Lattice gas on the Cairo pentagonal lattice, with a hard core, V₃, V₄, V₅, ε_A and ε_B

The infinite Cairo pentagonal lattice has sites (0,0), (4,4) of type A and (1,−3), (−3,−1), (3,1), (−1,3) of type B, repeated with periods (8,0) and (0,8), with metric R² = x² + y². Each site has an occupation n = 0 or 1, and H = Σ V nᵢnⱼ, counting each pair once, with couplings labelled by symmetry class. No two particles may form a pair of class 1 or 2. A particle also costs ε_A on type A and ε_B on type B.

class | R² | example | pairs per site
1 | 8 | (5,−1) to (3,1), B–B | 1/3
2 | 10 | (0,0) to (3,1), A–B | 4/3
3 | 20 | (3,1) to (−1,3), B–B | 4/3
4 | 26 | (0,0) to (1,5), A–B | 4/3
5 | 32 | (0,0) to (4,4), A–A | 2/3

Bound the least energy per site E₀ at each density θ from 0 to close packing, for (V₃, V₄, V₅, ε_A, ε_B) = (10, 7, 5, 0, 2), (10, 3, 5, 0, 7), (8, 4, 3, 0, 3) and (3, 1, 2, 3, 0).

With spatial averages θ = ⟨n⟩ and P = ⟨nᵢnⱼ⟩, the energy per site is E = (4/3)V₃P₃ + (4/3)V₄P₄ + (2/3)V₅P₅ + (1/3)ε_A θ_A + (2/3)ε_B θ_B. An inequality that holds in every state of a small cluster can be averaged over all the cluster's symmetry images. That makes it a linear constraint on these moments in any configuration, periodic or not. Below, a, b, c, … are the values on a cluster's sites, in order, and brackets give the classes of their pairs. Coexisting domains of two structures attain the chord between their points (θ, E). Kanamori's method proves a chord to be E₀ by writing E minus the chord as a sum of nonnegative terms. Overall θ = (θ_A + 2θ_B)/3.

For (10, 7, 5, 0, 2), E = (4/3)θ_B + (40/3)P₃ + (28/3)P₄ + (10/3)P₅. A search of periodic cells suggests these structures, with moments (θ_A, θ_B, P₃, P₄, P₅):
I: the empty lattice; (0, 0, 0, 0, 0); θ = 0, E = 0
II: particles only where x ≡ 4 mod 8 (6-site cell); (1/2, 0, 0, 0, 0); θ = 1/6, E = 0
III: particles only where y ≡ 1 mod 6 (18-site cell); (0, 1/3, 0, 0, 0); θ = 2/9, E = 4/9
IV: particles on type A and vacancies on type B; (1, 0, 0, 0, 1); θ = 1/3, E = 10/3
V: particles only at (5,−1), (0,0), (−5,1), (7,3), (1,5), with periods (8,8), (8,−8) (12-site cell); (1/4, 1/2, 1/4, 1/4, 0); θ = 5/12, E = 19/3

Chord I–II is exact, as E = (4/3)θ_B + (40/3)P₃ + (28/3)P₄ + (10/3)P₅ ≥ 0.
On the 5-site cluster a (0,0), b (3,1), c (−1,3), d (4,4), e (1,5) [types ABBAB; ab, ac, bd, ce, de excluded; bc, be in class 3; ae, cd in 4; ad in 5], the integer N = a+b+c+d+e has ⟨N⟩ = 2θ_A + 3θ_B and ⟨N²⟩ = 2θ_A + 3θ_B + 4P₃ + 4P₄ + 2P₅, so (N−1)(N−2) ≥ 0 gives L₁ = 1 − 2θ_A − 3θ_B + 2P₃ + 2P₄ + P₅ ≥ 0.
Chord II–III is exact, as E − (8θ − 4/3) = (4/3)L₁ + (32/3)P₃ + (20/3)P₄ + 2P₅ ≥ 0.
On the triangle a (4,−4), b (0,0), c (3,1) [types AAB; bc excluded; ac in 4; ab in 5], (b+c−a)(b+c−a−1) ≥ 0 gives L₂ = θ_A − P₄ − P₅ ≥ 0.
Chord III–IV is exact, as E − (26θ − 16/3) = (16/3)L₁ + 2L₂ + (8/3)P₃ + (2/3)P₄ ≥ 0.
On (3,1), (−1,3), (1,5) [types BBB; bc excluded; ab, ac in 3], (b+c−a)(b+c−a−1) ≥ 0 gives L₃ = θ_B − 2P₃ ≥ 0.
On (0,0), (3,1), (−1,3) [types ABB; ab, ac excluded; bc in 3], (a+b+c−1)(a+b+c−2) ≥ 0 gives L₄ = 1 − θ_A − 2θ_B + P₃ ≥ 0.
Chord IV–V is exact, as E − (36θ − 26/3) = 6L₁ + (8/3)L₂ + (2/3)L₃ + (8/3)L₄ ≥ 0.
Also 5/12 − θ = (1/12)L₁ + (1/6)L₂ + (1/4)L₃ + (1/3)L₄ + (1/12)P₅, so V is close-packed.

So at chemical potential μ the ground state has θ = 1/6 for 0 < μ < 8, θ = 2/9 for 8 < μ < 26 and θ = 1/3 for 26 < μ < 36. A linear program at fixed θ also bounds E₀, starting from the range that the one-site moments leave each term alone (Fréchet's inequalities). The table gives its bound at the θ of II, III, IV and V as larger clusters are admitted, and the worst gap there, relative to |E| = 19/3 of V.

θ | 1/6 | 2/9 | 1/3 | 5/12 | gap
each term alone (Fréchet) | 0 | 1/9 | 1/3 | 1/2 | 92%
plus L on ≤ 3 sites | 0 | 1/9 | 1/3 | 4 | 47%
plus L on ≤ 5 sites | 0 | 4/9 | 10/3 | 19/3 | 0

For (10, 3, 5, 0, 7), E = (14/3)θ_B + (40/3)P₃ + 4P₄ + (10/3)P₅. The candidates are:
I: θ = 0, E = 0
II: θ = 1/6, E = 0
VI: particles only where x + y ≡ 0, 6, 10 mod 16 (12-site cell); (1/2, 1/4, 0, 1/4, 1/4); θ = 1/3, E = 3
V: θ = 5/12, E = 20/3

Chord I–II is exact, as E = (14/3)θ_B + (40/3)P₃ + 4P₄ + (10/3)P₅ ≥ 0.
On (5,−1), (0,0), (4,4) [types BAA; ab, ac in 4; bc in 5], (b+c−a)(b+c−a−1) ≥ 0 gives L₅ = θ_B − 2P₄ + P₅ ≥ 0.
On (0,0), (3,1), (4,4) [types ABA; ab, bc excluded; ac in 5], (a+b+c−1)(a+b+c−2) ≥ 0 gives L₆ = 1 − 2θ_A − θ_B + P₅ ≥ 0.
Chord II–VI is exact, as E − (18θ − 3) = (7/3)L₁ + (1/3)L₅ + (2/3)L₆ + (26/3)P₃ ≥ 0.
Chord VI–V is exact, as E − (44θ − 35/3) = (7/3)L₁ + (26/3)L₄ + (1/3)L₅ + (2/3)L₆ ≥ 0.
So θ = 1/6 for 0 < μ < 18 and θ = 1/3 for 18 < μ < 44. At θ = 5/12 the linear program's bound, with Fréchet's inequalities always kept, drops from 20/3 to 17/3 without L₁. No other single L matters there.

For (8, 4, 3, 0, 3), E = 2θ_B + (32/3)P₃ + (16/3)P₄ + 2P₅. The candidates are:
I: θ = 0, E = 0
II: θ = 1/6, E = 0
IV: θ = 1/3, E = 2
V: θ = 5/12, E = 5

Chord I–II is exact, as E = 2θ_B + (32/3)P₃ + (16/3)P₄ + 2P₅ ≥ 0.
Chord II–IV is exact, as E − (12θ − 2) = 2L₁ + (20/3)P₃ + (4/3)P₄ ≥ 0.
Chord IV–V is exact, as E − (36θ − 10) = (10/3)L₁ + (4/3)L₂ + (4/3)L₃ + (20/3)L₄ ≥ 0.
So θ = 1/6 for 0 < μ < 12 and θ = 1/3 for 12 < μ < 36. At θ = 5/12 the linear program's bound drops from 5 to 11/3 without L₁, 29/6 without L₂ and 14/3 without L₃. No other single L matters there.

For (3, 1, 2, 3, 0), E = θ_A + 4P₃ + (4/3)P₄ + (4/3)P₅. The candidates are:
I: θ = 0, E = 0
III: θ = 2/9, E = 0
VII: particles only where 4x + 3y ≡ 0, 3, 9, 17, 19, 20, 21, 23, 31, 37 mod 40 (30-site cell); (1/5, 2/5, 1/10, 1/5, 0); θ = 1/3, E = 13/15
V: θ = 5/12, E = 19/12

Chord I–III is exact, as E = θ_A + 4P₃ + (4/3)P₄ + (4/3)P₅ ≥ 0.
On a (−5,1), b (3,1), c (−1,3), d (1,5) [types BBBB; cd excluded; ac, bc, bd in 3; ad in a further class 7, with R² = 52; ab in a further class 9, with R² = 64], N = a+b+c+d has ⟨N⟩ = 4θ_B and ⟨N²⟩ = 4θ_B + 6P₃ + 2P₇ + 2P₉, so (N−1)(N−2) ≥ 0 gives 1 − 4θ_B + 3P₃ + P₇ + P₉ ≥ 0. On a (1,−3), b (0,0), c (−5,1), d (3,1) [types BABB; ab, bd excluded; ad in 3; bc in 4; ac in 7; cd in 9], N = a+b−c+d has ⟨N⟩ = θ_A + θ_B and ⟨N²⟩ = θ_A + 3θ_B + 2P₃ − 2P₄ − 2P₇ − 2P₉, so N(N−1) ≥ 0 gives θ_B + P₃ − P₄ − P₇ − P₉ ≥ 0. Adding these two cancels P₇ and P₉ and leaves L₇ = 1 − 3θ_B + 4P₃ − P₄ ≥ 0.
Chord III–VII is exact, as E − ((39/5)θ − 26/15) = (22/15)L₁ + (4/3)L₂ + (4/15)L₇ + (6/5)P₅ ≥ 0.
Chord VII–V is exact, as E − ((43/5)θ − 2) = 2L₁ + (32/15)L₂ + (4/15)L₅ + (6/5)P₅ ≥ 0.
So θ = 2/9 for 0 < μ < 39/5 and θ = 1/3 for 39/5 < μ < 43/5. At θ = 5/12 the linear program's bound drops from 19/12 to 1 without L₁ and 31/20 without L₂. No other single L matters there.

The searches whose results were kept took 0.06 s, with candidate clusters and inequalities already listed.